Lower bounds from smaller clusters, for charges (−1, −1, −1, +2) of masses (10, 10, 10, 1) in a plane

Four point charges move in a continuous plane, with H = Σ pᵢ²/2mᵢ + Σᵢ<ⱼ qᵢqⱼ/rᵢⱼ and ħ = 1. Particles 1 to 4 have charges −1, −1, −1, +2 and masses 10, 10, 10, 1. E is the bottom of the spectrum, at zero total momentum. No exclusion principle is imposed, as if identical particles were bosons or all had different internal states. Labels such as 14 name groups of particles. Bound E by splitting H.

Bounds are rounded outwards (lower ones down, upper ones up). Gaps, and percentages of them, come from the printed numbers.

If H is split into pieces, E is at least the sum of their ground energies. An attraction −g/r with kinetic energy νk²/2, where the momentum k is conjugate to the separation, has the ground energy −2g²/ν. An isolated pair has ν = 1/mᵢ + 1/mⱼ:
attracting pairs | g | ν | energy alone
14, 24, 34 | 2 | 1.1 | −80/11

Drop the repulsions (12, 13, 23) and divide each particle's kinetic energy equally among its attractions. Rounded down, the pairs get ν₁₄ = ν₂₄ = ν₃₄ = 13/30, so E ≥ −2[3 × 4/(13/30)] ≥ −55.385. Tuning the shares was found to gain under 1%.

At zero total momentum p₁ can be eliminated, and any combination Σcₙpₙ with cⱼ − cᵢ = 1 (and c₁ = 0) is conjugate to the separation of i and j. A semidefinite program picks
k₁₄ = 0.396p₂ + 0.396p₃ + p₄, ν₁₄ = 0.635
k₂₄ = −0.396p₂ + 0.604p₄, ν₂₄ = 0.635
k₃₄ = −0.396p₃ + 0.604p₄, ν₃₄ = 0.635
To three decimals, Σνk² is 0.199p₂² + 0.199p₃² + 1.098p₄² + 0.199p₂·p₃ + 0.199p₂·p₄ + 0.199p₃·p₄, and twice the kinetic energy is 0.2p₂² + 0.2p₃² + 1.1p₄² + 0.2p₂·p₃ + 0.2p₂·p₄ + 0.2p₃·p₄. Unrounded, the latter minus the former is positive semidefinite. So E ≥ −2[3 × 4/0.635] ≥ −37.796.

A triple can also keep part of a repulsion. Each takes a positive part of the kinetic form, which fixes its three ν (rounded here, with their shares of the isolated values; the rest of each is spent in triples that lack that pair). Its energy is at least inf (hφ)/φ for its Hamiltonian h and any φ > 0 (Barta). Here log φ is a polynomial of 255 terms in compactified distances, and Bernstein expansions verify the infimum. With optimized shares:
124 (and likewise 134, 234): potential −1/r₁₄ − 1/r₂₄ + 1/r₁₂, with ν₁₄ = 0.4595 (42%), ν₂₄ = 0.4595 (42%), ν₁₂ = 0.0551 (28%). Its pair 14 alone would have −4.353, and the triple is above −5.4311.
So E ≥ −3 × 5.4311 ≥ −16.294.

From above, 200 correlated Gaussians give E ≤ −13.673, in ball arithmetic. Relative to that energy:
pieces | E ≥ | gap | seconds
pairs, equal shares | −55.385 | 305% | –
pairs, mixed momenta | −37.796 | 176% | 0.02
triples | −16.294 | 19% | 46
Thus −16.294 ≤ E ≤ −13.673, from the row for triples. Triples close 89% of the gap that pairs leave.

The rest is uncertified. The triples' own trial energies add up to −16.181, so up to about 4.3% of their gap comes from bounding them, and the rest from the splitting. With the repulsions dropped, the best triples would give about −35.6. In the Gaussian state the repulsion is 11.0 (12, 13, 23), or 46% of the pairs' gap of 24.123.

The relaxations' optimal ⟨1/r⟩, beside the Gaussian state's:
pairs | coupling | pairs' optimum | triples' optimum | Gaussians
12, 13, 23 | +1 | dropped | 3.2 | 3.65
14, 24, 34 | −2 | 12.6 | 7.0 | 6.38